The Hartree–Fock weight in AlCl⁺, from energy moments

AlCl⁺ has a bond of 2.04 Å, with z pointing from Al to Cl. Ĥ is the Coulomb Hamiltonian of 9 electrons (20 more are frozen) in 8 orbitals: 7σ² 8σ² 3π⁴ 9σ¹ of Hartree–Fock (ROHF) in cc-pVTZ, and the 3 virtual combinations closest to the STO-3G space. Its rounded integrals define a finite-basis problem, not the continuum one. Energies are in mEh, with totals counted from E(ROHF) = −701.208 Eh. The spin-averaged Fock levels are 7σ −1308 (92% on Cl), 8σ −780 (75% on Cl), 3π −692 (95% on Cl), 9σ −455 (93% on Al), 4π −19 (95% on Al) and 10σ 195 (74% on Al). Percentages are uncertified weights of orbitals on atoms and, below, of vectors in excitations i → a of the ROHF determinant (only the largest are listed).

ψ is the lowest of 616 ²A₁ states (in C₂v), with energy E₀. Bound w = |⟨Φ|ψ⟩|², for the ROHF determinant Φ, from its Lanczos coefficients a_k (diagonal) and b_k, which encode its energy moments, and a sharp floor under the second level. Bounds are rounded outwards. Widths are taken from the printed bounds; other table entries, intermediate steps and diagnostics use unrounded values.

As exceptions, (V/D)², the share of the variance and the share of the slack come from the printed numbers.

The second ²A₁ level (82% 8σ → 9σ), rounded down, is β = 201. A verified Cholesky factorization of Ĥ − β plus a rank-one term proves that only ψ lies below it (this step needs the whole matrix, and is not timed below). So w is Φ's whole weight below 201. These are the heaviest excitations in ψ, each with the norm V and mean energy D of its part of ĤΦ, and the first-order weight (V/D)² (all uncertified):
excitation | coupling V | energy D | (V/D)² | weight in ψ
8σ 3π → 4π 10σ | 75 | 1386 | 0.0029 | 0.0037
8σ 9σ → 4π² | 36 | 852 | 0.0018 | 0.0029
8σ → 9σ | 0 | – | 0 | 0.0028
8σ → 10σ | 27 | 667 | 0.0016 | 0.0026
8σ 3π → 9σ 4π | 35 | 1053 | 0.0011 | 0.0023

Their V² make up 40% of the variance, b₁² = 149.60². With a₁ = 0, Cantelli's inequality gives w ≥ 201²/(201² + 149.60²) ≈ 0.643. Next, a₂ = 1437.48, so the Ritz values are 718.74 ∓ √(718.74² + 149.60²) = −15.40 and 1452.88. As E₀ is below the first, averaging (Ĥ − 1452.88)² in Φ gives w ≤ (149.60² + 1452.88²)/1468.28² ≈ 0.990 (Gauss). For the other side, the pivots of the Lanczos matrix minus β start from d₁ = −201, with d₂ = 1437.48 − 201 + 149.60²/201 = 1347.8. Closing the chain with a* = β + b₂²/d₂ = 201 + 666.04²/1347.8 = 530.1 makes β an eigenvalue, with the levels −32.8, 201 and 1799.4 (Gauss–Radau) and the lowest eigenvector (1, −0.2193, 0.2594). No spectrum with these moments has less weight below β (Chebyshev–Markov–Stieltjes), so w ≥ 1/(1 + 0.2193² + 0.2594²) ≈ 0.896.

Repeating this for 10 steps (5 ms to find a_k and b_k), the lowest levels also enclose E₀ (Lehmann, Ritz). The last column uses the uncertified w = 0.97570:
k | a_k | b_k | d_k | a* | E₀ ≥ | E₀ ≤ | w ≥ | w ≤ | width/(1 − w)
1 | 0 | 150 | −201 | 90 | −111.4 | 0 | 0.643 | 1 | 15
2 | 1437 | 666 | 1348 | 530 | −32.9 | −15.4 | 0.896 | 0.990 | 3.9
3 | 2214 | 1205 | 1684 | 1064 | −23.2 | −17.8 | 0.949 | 0.985 | 1.5
4 | 3095 | 1828 | 2031 | 1846 | −21.0 | −18.5 | 0.964 | 0.983 | 0.78
5 | 3925 | 2119 | 2080 | 2360 | −20.3 | −19.0 | 0.969 | 0.981 | 0.49
6 | 4868 | 2457 | 2508 | 2608 | −19.92 | −19.24 | 0.9722 | 0.9791 | 0.28
7 | 5169 | 2750 | 2561 | 3154 | −19.79 | −19.38 | 0.9735 | 0.9780 | 0.19
8 | 5818 | 2445 | 2664 | 2445 | −19.70 | −19.48 | 0.9744 | 0.9772 | 0.12
9 | 4879 | 2526 | 2434 | 2823 | −19.66 | −19.53 | 0.9749 | 0.9766 | 0.070
10 | 5261 | 2020 | 2438 | 1874 | −19.623 | −19.563 | 0.97532 | 0.97624 | 0.038

At k = 3, 74% of the slack is in the lower bound, whose spectrum puts 0.041 at 201. The true second level has 0.0044, and the heaviest excited levels have 0.0044 at 202 (82% 8σ → 9σ), 0.0058 at 355 (84% 3π → 4π) and 0.0017 at 1456 (68% 8σ² → 10σ²), uncertified. Lowering β to 91 or 25 would leave w ≥ 0.871 or 0.551. Knowing E₀ = −19.60 would give Eckart's w ≥ 201/220.60 ≈ 0.911, and Gordon's w ≤ 1/(1 + (19.60/149.60)²) ≈ 0.984, and then [0.965, 0.980] at k = 2, [0.9724, 0.9777] at k = 3 and [0.9741, 0.9768] at k = 4.

Varying Al–Cl, with new orbitals each time:
Al–Cl | b₁ | a₂ | b₂ | β | w ≥ (Cantelli) | w at k = 2 | w later | heaviest excitation
1.80 Å | 155 | 1654 | 706 | 263 | 0.742 | [0.935, 0.992] | [0.9809, 0.9842] at k = 6 | 0.30% 8σ 3π → 4π 10σ
2.04 Å | 150 | 1437 | 666 | 201 | 0.643 | [0.896, 0.990] | [0.9735, 0.9780] at k = 7 | 0.37% 8σ 3π → 4π 10σ
2.40 Å | 147 | 1078 | 598 | 110 | 0.357 | [0.719, 0.983] | [0.9399, 0.9445] at k = 11 | 1.7% 8σ → 9σ
3.30 Å | 150 | 742 | 123 | 182 | 0.595 | [0.946, 0.964] | [0.9599, 0.9626] at k = 3 | 2.4% 8σ² → 4π²

So w is lower at 2.40 Å than at any other value shown.